The best order of 6 unequal ions in a linear harmonic trap

6 classical particles move on the x axis: 2 of kind A (charge q = 1, trap energy 0.5x²), 2 of kind B (charge q = 4, trap energy 2x²) and 2 of kind C (charge q = 9, trap energy 4.5x²). A pair at distance r adds qq′/r. Find the order in the ground state, and enclose its energy E₀.

Bounds, including the cost of other orders, are rounded outwards (lower ones down, upper ones up), and the closest rival's energy down and its slack up. Percentages come from the printed bounds.

Clusters first. Write each trap energy as kx²/2. The k total 28, so Lagrange's identity bounds the trap energy below by Σ_pairs kk′r²/56, and each pair can be minimized alone.
pair | number | energy | best r | minimum
AA | 1 | (1/56)r² + 1/r | 3.037 | 0.4940
AB | 4 | (1/14)r² + 4/r | 3.037 | 1.9759
AC | 4 | (9/56)r² + 9/r | 3.037 | 4.4458
BB | 1 | (2/7)r² + 16/r | 3.037 | 7.9036
BC | 4 | (9/14)r² + 36/r | 3.037 | 17.7831
CC | 1 | (81/56)r² + 81/r | 3.037 | 40.0120
So E₀ ≥ 145.22. The sum of a triple's three such pair energies has the minimum (certified as below) ABA 4.710 (×2), ACA 9.682 (×2), ABB 12.701 (×2), ACB 25.248 (×8), ACC 50.905 (×2), BCB 47.164 (×2), BCC 82.717 (×2). Each pair lies in 4 triples, and dividing the total by 4 gives E₀ ≥ 154.43. The 15 clusters of 4, divided by 6, give 162.76. The 6 clusters of 5, divided by 4, give 169.96.

In a fixed order each pair energy is convex in x′ − x, so it lies above its tangent at trial positions, a constant force qq′/r². The particles then decouple. With G the net force on one from the others, minimizing kx²/2 − Gx gives E ≥ E_trial − Σ (kx − G)²/(2k) for that whole order. Take ABCCBA at −4.07, −2.84, −1.04, 1.04, 2.84, 4.07. For each later particle, a row gives the distance, the pair energy and the force on that particle.
A₁ | 1.23, 3.25203, 2.644 | 3.03, 2.9703, 0.98 | 5.11, 1.76125, 0.345 | 6.91, 0.57887, 0.084 | 8.14, 0.12285, 0.015
B₂ | 1.8, 20, 11.111 | 3.88, 9.27835, 2.391 | 5.68, 2.8169, 0.496 | 6.91, 0.57887, 0.084
C₃ | 2.08, 38.94231, 18.722 | 3.88, 9.27835, 2.391 | 5.11, 1.76125, 0.345
C₄ | 1.8, 20, 11.111 | 3.03, 2.9703, 0.98
B₅ | 1.23, 3.25203, 2.644
particle | G | kx | slack
A₁ | −4.068 | −4.07 | 2.0×10⁻⁶
B₂ | −11.438 | −11.36 | 0.00076
C₃ | −9.367 | −9.36 | 2.7×10⁻⁶
C₄ | 9.367 | 9.36 | 2.7×10⁻⁶
B₅ | 11.438 | 11.36 | 0.00076
A₆ | 4.068 | 4.07 | 2.0×10⁻⁶
The rows' pair energies sum to 8.6853 + 32.67412 + 49.98191 + 22.9703 + 3.25203, and the trap adds 58.56170. The minimum for ABCCBA is therefore in [176.1238, 176.1254].

trial for ABCCBA | lower | upper | gap/E₀
equal spacing 1.6 from −4, matched to the equilibrium | 147 | 183 | 20%
equilibrium rounded to 0.1 | 175.55 | 176.25 | 0.40%
equilibrium rounded to 0.01 | 176.1238 | 176.1254 | 0.00091%
equilibrium rounded to 0.001 | 176.124987 | 176.125012 | 1.4×10⁻⁵%
Measured from the final upper bound, the cluster bounds leave 18%, 12%, 7.6% and 3.5%.

The closest rival, AABCCB, taken at −4.26, −3.53, −2.5, −0.77, 1.32, 3.22, has the unbalanced forces −0.007, −0.016, 0.077, 0.074, −0.17, 0.002, so it can't go below its energy less its slack, 176.768 − 0.003 = 176.765. Certifying all 48 orders (up to reflection) at their equilibria, in interval arithmetic, took 0.08 s. The table has the lowest 14 and the highest two.
rank | order | spacings | E, at least
1 | ABCCBA | 1.23, 1.80, 2.08, 1.80, 1.23 | 176.125008
2 | AABCCB | 0.73, 1.03, 1.73, 2.08, 1.90 | 176.767
3 | ABCCAB | 1.23, 1.80, 2.08, 1.29, 1.00 | 176.912
4 | ABACCB | 1.20, 0.94, 1.24, 2.08, 1.90 | 177.17
5 | AACCBB | 0.77, 1.49, 2.10, 1.66, 1.41 | 177.35
6 | ABCACB | 1.22, 1.79, 1.21, 1.21, 1.89 | 177.40
7 | BACCAB | 1.00, 1.29, 2.07, 1.29, 1.00 | 177.70
8 | ABBCCA | 1.20, 1.33, 1.63, 2.13, 1.73 | 177.78
9 | ABCBCA | 1.22, 1.79, 1.60, 1.65, 1.72 | 178.11
10 | AACBCB | 0.77, 1.48, 1.63, 1.61, 1.88 | 178.12
11 | BACACB | 0.99, 1.28, 1.21, 1.21, 1.89 | 178.20
12 | BAACCB | 0.92, 0.54, 1.20, 2.07, 1.90 | 178.27
13 | ACACBB | 1.72, 1.25, 1.22, 1.65, 1.40 | 178.59
14 | ACCBAB | 1.73, 2.13, 1.61, 0.88, 0.93 | 178.78
47 | CAABBC | 1.13, 0.47, 0.75, 1.13, 1.62 | 185.80
48 | CBAABC | 1.60, 0.73, 0.44, 0.73, 1.60 | 186.34
The first equilibrium's energy is at most 176.125009. So 176.125008 ≤ E₀ ≤ 176.125009, and the ground state is ABCCBA. Any inequivalent order costs at least 0.64 more, about 0.36% of E₀.